Casimir inequalities for the spin-½ Heisenberg diamond chain

Each cell n ∈ ℤ has spins aₙ, bₙ and cₙ of length ½ (ħ = 1), and

H = Σₙ [2 (aₙ·bₙ + aₙ·cₙ + bₙ·aₙ₊₁ + cₙ·aₙ₊₁) + 3 bₙ·cₙ].

Bound the ground-state energy per cell, e, in exact rationals by adding angular momenta.

Bounds are rounded outwards (lower ones down, upper ones up), but a fraction's decimal after ≈ is rounded to the nearest. The gap and percentages come from the printed bounds.

Averaged over n, let x = ⟨aₙ·bₙ + aₙ·cₙ + bₙ·aₙ₊₁ + cₙ·aₙ₊₁⟩/4 and y = ⟨bₙ·cₙ⟩, so that e = 8x + 3y. A block here is two groups of spins, with one coupling inside each and one between them. The pairs in a group of total length A add up to [A(A + 1) − Σs(s + 1)]/2, and groups of lengths A ≥ B have a scalar product in [−B(A + 1), AB]. A block's lowest level, averaged over its images under the lattice's symmetries, is a linear inequality on the means, and a linear program combines these.

Single bonds give x ≥ −3/4 and y ≥ −3/4, so e ≥ −6 − 9/4 = −33/4 = −8.25.

Blocks of three spins:
- a₁·(b₁ + c₁) ≥ −½×(1 + 1), so x ≥ −1/2 (the last optimum had −3/4).
- (a₁ + b₁ + c₁)² ≥ 3/4 (spin ½ or more) puts its three pairs' sum at or above (3/4 − 3×3/4)/2, so 2x + y ≥ −3/4 (was −9/4).
Then e = 2x + 3(2x + y) ≥ −1 − 9/4 = −13/4 = −3.25. An optimal point is x = −1/2, y = 1/4.

Blocks of four spins:
- a₂·(b₁ + c₁ + b₂) ≥ −½×(3/2 + 1), so x ≥ −5/12 (was −1/2).
Then e = 2x + 3(2x + y) ≥ −5/6 − 9/4 = −37/12 ≈ −3.0833. An optimal point is x = −5/12, y = 1/12.

Blocks of five spins:
- a₂·(b₁ + c₁ + b₂ + c₂) ≥ −½×(2 + 1), so x ≥ −3/8 (was −5/12).
Then e = 2x + 3(2x + y) ≥ −3/4 − 9/4 = −3. An optimal point is x = −3/8, y = 0. Such blocks of six gain nothing in x and y alone.

Bring in the uncoupled p = ⟨bₙ·cₙ₊₁ + cₙ·bₙ₊₁⟩/2 and q = ⟨bₙ·bₙ₊₁ + cₙ·cₙ₊₁⟩/2, which must cancel in the end:
- With b₁ + c₁ + b₂ + c₂ of length 0, 1 or 2, 4 a₂·(b₁ + c₁ + b₂ + c₂) + b₁·c₁ + b₁·b₂ + b₁·c₂ + c₁·b₂ + c₁·c₂ + b₂·c₂ is at least 0 − 3/2 = −3/2, −4 − 1/2 = −9/2 or −6 + 3/2 = −9/2, so 8x + y + p + q ≥ −9/4.
- With b₁ + c₁ of length 0 or 1, −2 b₂·(b₁ + c₁) + b₁·c₁ is at least 0 − 3/4 = −3/4 or −1 + 1/4 = −3/4, so y − 2p − 2q ≥ −3/4.
Then e = (12/5)(2x + y) + (2/5)(8x + y + p + q) + (1/5)(y − 2p − 2q) ≥ −9/5 − 9/10 − 3/20 = −57/20 = −2.85. An optimal point is x = −3/10, y = −3/20, p = 1/20, q = 1/4.

All two-group blocks of up to six among seven consecutive spins (ordered a₁, b₁, c₁, a₂, …), with 9 unknowns, stay at −57/20. The uncoupled p and q were picked with hindsight, by trying subsets of the means in this program's certificate.

From above, take products of blocks in which two groups at full length are coupled to their least total spin. The projection theorem gives the moments, and a bond between blocks has their product. Periods of 1, 2 and 3 cells were searched.
- Single spins, repeated every cell: point a₁ up and b₁, c₁ down. Then x = −1/4 and y = 1/4, so e ≤ −5/4 = −1.25.
- Pairs, repeated every two cells: couple a₁ with b₁ to a singlet, so that ⟨a₁·b₁⟩ = −3/4; likewise c₁ with a₂; likewise b₂ with c₂. Then x = (−2×3/4 + 6×0)/8 = −3/16 and y = (0 − 3/4)/2 = −3/8, so e ≤ −21/8 = −2.625.
- Up to five spins, repeated every two cells: couple a₁ + a₂ (spin 1) with b₁ + c₁ (spin 1) to a singlet, so that, for example, ⟨a₁·b₁⟩ = −1/2; couple b₂ with c₂ to a singlet, so that ⟨b₂·c₂⟩ = −3/4. Then x = (−4×1/2 + 4×0)/8 = −1/4 and y = (1/4 − 3/4)/2 = −1/4, so e ≤ −11/4 = −2.75.

Numerically, locally translation-invariant density matrices on 11 spins certify e ≥ −2.75001 (1 s for the best cluster tried), and a matrix-product state of bond dimension 4 certifies e ≤ −2.74999 (0.3 s). The gap between the rational bounds −57/20 and −11/4 is 0.100, about 3.6% of |e| ≈ 2.75. The last block state's energy is within 0.00001 of e.

The matrix-product state has x = −0.250, y = −0.250, p = 0.000 and q = 0.000 (uncertified). Its excess over −57/20 is the sum of each inequality's slack times its multiplier:

inequality | slack | multiplier | product
2x + y ≥ −3/4 | 0.000 | 12/5 | 0.000
8x + y + p + q ≥ −9/4 | 0.000 | 2/5 | 0.000
y − 2p − 2q ≥ −3/4 | 0.500 | 1/5 | 0.100

These products, from the rounded means, add up to 0.100.

With coupling J on the y bonds, e = 8x + Jy. Leaving out the uncoupled pairs, the inequalities above give:

J | optimal x, y | e ≥
0 to 4 | −3/8, 0 | −3
4 to 8 | 0, −3/4 | −(3/4)J